Bose–Bose mixture on the edge-centred honeycomb lattice at filling 1/2 + 1/4

Each site of the infinite edge-centred honeycomb lattice (A sites at the corners of hexagons and B sites on their edges) holds any number of bosons a and b, with n = n_a + n_b. An A site (2/5 of all) has 3 neighbours, and a B site has 2 neighbours.
H = −Σ_⟨ij⟩ K_ij + Σ u_i, with K_ij = a_i†a_j + b_i†b_j + h.c. and u = (3/2)n_a(n_a − 1) + (3/2)n_b(n_b − 1) + (3/2)n_a n_b.
Bound e, the lowest energy per site at mean density ⟨n_a⟩ = 1/2 and ⟨n_b⟩ = 1/4.

Bounds and percentage ranges are rounded outwards (lower ends down, upper ends up). Gaps and other percentages come from the printed numbers.

Anderson's bound writes H as a sum of overlapping cluster Hamiltonians h, each at least its lowest level. A chemical potential handles the density: replacing u by v = u + 1.18n_a + 1.76n_b shifts e by 1.03. Each h conserves N = Σ n, so small N can be diagonalized (levels at or near the minimum are rounded down, to certified floors). For the tail of large N, h is bounded by a sum of one-site floors, since ±K_ij ≤ n_i + n_j, and minimizing over the composition gives u ≥ (9/8)n² − (3/2)n. Of the coefficients of n_a and n_b, the lower is used for n.
A bond, from A to B, has h = −K₁₂ + (1/3)v₁ + ½v₂. On |0, ab⟩, |b, a⟩, |a, b⟩, |ab, 0⟩ it is [2.22, −1, −1, 0; −1, 353/300, 0, −1; −1, 0, 191/150, −1; 0, −1, −1, 1.48]. For N = 0…4 the lowest levels, with their (N_a, N_b), are 0, −0.5132 (1, 0), −0.5129 (2, 0), −0.217 (2, 1), 0.613 (2, 2). For whole n the floor is 0.375n² − (83/75)n ≥ n − 2.945 on A and 0.5625n² − 1.16n ≥ n − 2.07 on B, so h ≥ N − 5.015, which is at least −0.015 from N = 5 on. So e ≥ −1.03 + 1.2 × (−0.5132) ≥ −1.646.

For the star of bonds around an A site, let h be u + 1.48n_a + 1.75n_b at the centre, plus the mean of 1.5u + 2.22n_a + 2.625n_b − 3K over its 3 neighbours. For N = 0…7 the lowest levels, with their (N_a, N_b), are 0, −0.661 (1, 0), −0.8751 (2, 0), −0.872 (2, 1), −0.503 (3, 1), 0.093 (3, 2), 1.056 (3, 3), 2.252 (4, 3). For whole n the floor is 1.125n² − 3.02n ≥ 0.75n − 3.04 on the centre and 0.5625n² − 1.01n ≥ 0.75n − 1.27 on each of 3 tips, so h ≥ 0.75N − 6.85, which is at least −0.85 from N = 8 on. The stars add up to H with u replaced by u + 1.48n_a + 1.75n_b, so e ≥ −1.1775 + 0.4 × (−0.8751) ≥ −1.528.

Trial states bound e from above. The best Gutzwiller product of one-site states that was found has probabilities P(0), P(1), … ≈ 0.341, 0.479, 0.159, 0.020, 0.001, <0.001, … with |⟨a⟩| = 0.73 and |⟨b⟩| = 0.53 on A, and 0.439, 0.454, 0.099, 0.008, <0.001, … with |⟨a⟩| = 0.65 and |⟨b⟩| = 0.46 on B. From its unrounded amplitudes, on-site energy 0.3564 and hopping −1.7108 give e ≤ −1.354. Products of clusters of 2 and 1 sites, holding 1/3 of the bonds, give −1.366. Those of 3 and 2 sites, holding 1/2 of the bonds, give −1.374.

In the table, a cluster's bonds first have equal weights within a class, each with its share of its ends. Then each u, n_a, n_b and bond gets its own weight. The chemical potential is optimized for every entry. Sectors up to the listed N (lower for a row's smaller clusters) are certified one by one, on symmetric states, which hold the lowest level by Perron–Frobenius. Gaps from the reweighted bounds to −1.374 are relative to T = 1.71, the size of the hopping energy in the cluster product.
clusters | sites | N ≤ | states in the largest sector | e ≥ (equal) | e ≥ (reweighted) | gap | seconds
bonds | 2 | 18 | 100 | −1.646 | −1.646 | 16% | 0.9
pairs of adjacent bonds | 3, 3 | 8 | 117 | −1.557 | −1.543 | 9.9% | 0.8
stars | 4, 3 | 10 | 596 | −1.537 | −1.527 | 8.9% | 2

Once averaged over the lattice's symmetries, a state has the same ⟨n⟩, ⟨u⟩ and ⟨K⟩ throughout each class, and reweighting exploits that. The optimum of the equally weighted stars has these uncertified averages:
part | averages | its best share of the class's u or K
α: 1 A site of degree 3 | ⟨n⟩ = 0.91, ⟨u⟩ = 0.41 | 0.99
β: 3 B sites of degree 1 | ⟨n⟩ = 0.70, ⟨u⟩ = 0.18 | 0.99
3 bonds α–β | ⟨K⟩ = 1.54 | 0.99
γ: 1 B site of degree 2 | ⟨n⟩ = 0.64, ⟨u⟩ = 0.16 | 0.01
δ: 2 A sites of degree 1 | ⟨n⟩ = 0.79, ⟨u⟩ = 0.24 | 0.01
2 bonds γ–δ | ⟨K⟩ = 1.39 | 0.01
After reweighting, and leaving out any cluster whose bonds get almost no weight, ⟨u⟩ = 0.36 on A sites, ⟨u⟩ = 0.17 on B sites and ⟨K⟩ = 1.48 on bonds. Leaving the weights of n, of u or of the bonds unoptimized gives −1.533, −1.533 or −1.532. With all weights free, also making equivalent sites agree on every P(n) up to n = 4 adds nothing visible. Thus −1.527 ≤ e ≤ −1.374, and the Gutzwiller bound is too high by 1.1% to 11% of T.

With the hopping scaled by s, using reweighted stars:
s | e ≥ | Gutzwiller e ≤
1/4 | −0.273 | −0.192
1/2 | −0.662 | −0.535
3/4 | −1.088 | −0.933
5/4 | −1.973 | −1.786
3/2 | −2.423 | −2.226
2 | −3.329 | −3.116
As e is concave in s, the true hopping energy at s = 1 is at least (−3.329 + 1.374)/1 = −1.955 and at most (−1.374 + 0.273)/0.75 = −1.468.